Lower bounds from smaller clusters, for a biexciton with hole mass 1 and electron mass 10

Four point charges move in continuous three-dimensional space, with H = Σ pᵢ²/2mᵢ + Σᵢ<ⱼ qᵢqⱼ/rᵢⱼ and ħ = 1. Particles 1 to 4 have charges −1, −1, +1, +1 and masses 10, 10, 1, 1. E is the bottom of the spectrum, at zero total momentum, with identical particles symmetric in space. Labels such as 13 name groups of particles. Bound E by splitting H.

Bounds are rounded outwards (lower ones down, upper ones up). Gaps, and percentages of them, come from the printed numbers.

If H is split into pieces, E is at least the sum of their ground energies. An attraction −g/r with kinetic energy νk²/2, where the momentum k is conjugate to the separation, has the ground energy −g²/(2ν). An isolated pair has ν = 1/mᵢ + 1/mⱼ:
attracting pairs | g | ν | energy alone
13, 14, 23, 24 | 1 | 1.1 | −5/11

Drop the repulsions (12, 34) and divide each particle's kinetic energy equally among its attractions. Rounded down, the pairs get ν₁₃ = ν₁₄ = ν₂₃ = ν₂₄ = 0.55, so E ≥ −½[4 × 1/0.55] ≥ −3.6364. Tuning the shares was found to gain under 1%.

At zero total momentum p₁ can be eliminated, and any combination Σcₙpₙ with cⱼ − cᵢ = 1 (and c₁ = 0) is conjugate to the separation of i and j. A semidefinite program picks
k₁₃ = 0.267p₂ + p₃ + 0.154p₄, ν₁₃ = 0.698
k₁₄ = 0.267p₂ + 0.154p₃ + p₄, ν₁₄ = 0.698
k₂₃ = −0.267p₂ + 0.733p₃ − 0.113p₄, ν₂₃ = 0.698
k₂₄ = −0.267p₂ − 0.113p₃ + 0.733p₄, ν₂₄ = 0.698
To three decimals, Σνk² is 0.199p₂² + 1.098p₃² + 1.098p₄² + 0.199p₂·p₃ + 0.199p₂·p₄ + 0.199p₃·p₄, and twice the kinetic energy is 0.2p₂² + 1.1p₃² + 1.1p₄² + 0.2p₂·p₃ + 0.2p₂·p₄ + 0.2p₃·p₄. Unrounded, the latter minus the former is positive semidefinite. So E ≥ −½[4 × 1/0.698] ≥ −2.8654.

A triple can also keep part of a repulsion. Each takes a positive part of the kinetic form, which fixes its three ν (rounded here, with their shares of the isolated values; the rest of each is spent in triples that lack that pair). Its energy is at least inf (hφ)/φ for its Hamiltonian h and any φ > 0 (Barta). Here log φ is a polynomial of 255 terms in compactified distances, and Bernstein expansions verify the infimum. With optimized shares:
134 (and likewise 234): potential −0.46/r₁₃ − 0.46/r₁₄ + 0.5/r₃₄, with ν₁₃ = 0.3632 (33%), ν₁₄ = 0.3632 (33%), ν₃₄ = 0.2502 (13%). Its pair 13 alone would have −0.2913, and the triple is above −0.29549.
123 (and likewise 124): potential −0.54/r₁₃ − 0.54/r₂₃ + 0.5/r₁₂, with ν₁₃ = 0.6083 (55%), ν₂₃ = 0.6083 (55%), ν₁₂ = 0.0046 (2.3%). Its pair 13 alone would have −0.2397, and the triple is above −0.30089.
So E ≥ −2 × 0.29549 − 2 × 0.30089 ≥ −1.1928.

Alternatively, keep all six forces. At each distance R of its nuclei, a hydrogen molecule's electrons lie above the clamped curve W(R), which includes 1/R and is bounded below separately. Let −ε(s) be the resulting lower bound on the nuclear motion sk²/2 + W, so that ε(0) = 1.1746. Reversing all charges, let 3 and 4 play the molecule's electrons, with an inverse mass of at least a = 1, and keep only the relative motion of 1 and 2, whose inverse masses, rounded down, add up to ν = 0.2. Scaling gives s = ν/a ≥ 0.2, and E ≥ −ε/a = −1.0610/1 ≥ −1.0610. Better, give a share θ of the whole potential to this molecule, with a = 0.998, and the rest to a second, of opposite charges, in which 1 and 2 play the electrons, with inverse mass b = 0.07. What is left lets the nuclei vibrate with s = (0.2 − 2b)/a ≥ 0.06 and (2 − 2a)/b ≥ 0.057. So E ≥ −1.1066θ²/a − 1.1081(1 − θ)²/b, whose maximum, near θ = 0.935, is at least −1.0363.

From above, 200 correlated Gaussians give E ≤ −0.9798, in ball arithmetic. Relative to that energy:
pieces | E ≥ | gap | seconds
pairs, equal shares | −3.6364 | 271% | –
pairs, mixed momenta | −2.8654 | 192% | 0.02
triples | −1.1928 | 22% | 49
one hydrogen molecule | −1.0610 | 8.3% | –
two hydrogen molecules | −1.0363 | 5.8% | –
Thus −1.0363 ≤ E ≤ −0.9798, from the row for two hydrogen molecules. Triples close 89% of the gap that pairs leave.

The rest is uncertified. The triples' own trial energies add up to −1.1845, so up to about 3.9% of their gap comes from bounding them, and the rest from the splitting. With the repulsions dropped, the best triples would give about −2.74. In the Gaussian state the repulsion is 0.512 (12) and 0.457 (34), or 51% of the pairs' gap of 1.8856. Each triple's mean in that state exceeds its bound. The last column is the loss, relative to |E|, of the best splitting without that triple and its copies.
triple | mean | excess, over all copies | loss without it
134 (×2) | −0.21797 | 0.15504 | 42%
123 (×2) | −0.27195 | 0.05788 | 86%

The relaxations' optimal ⟨1/r⟩, beside the Gaussian state's:
pairs | coupling | pairs' optimum | triples' optimum | Gaussians
12 | +1 | dropped | 0.46 | 0.512
13, 14, 23, 24 | −1 | 1.43 | 0.77 | 0.732
34 | +1 | dropped | 0.24 | 0.457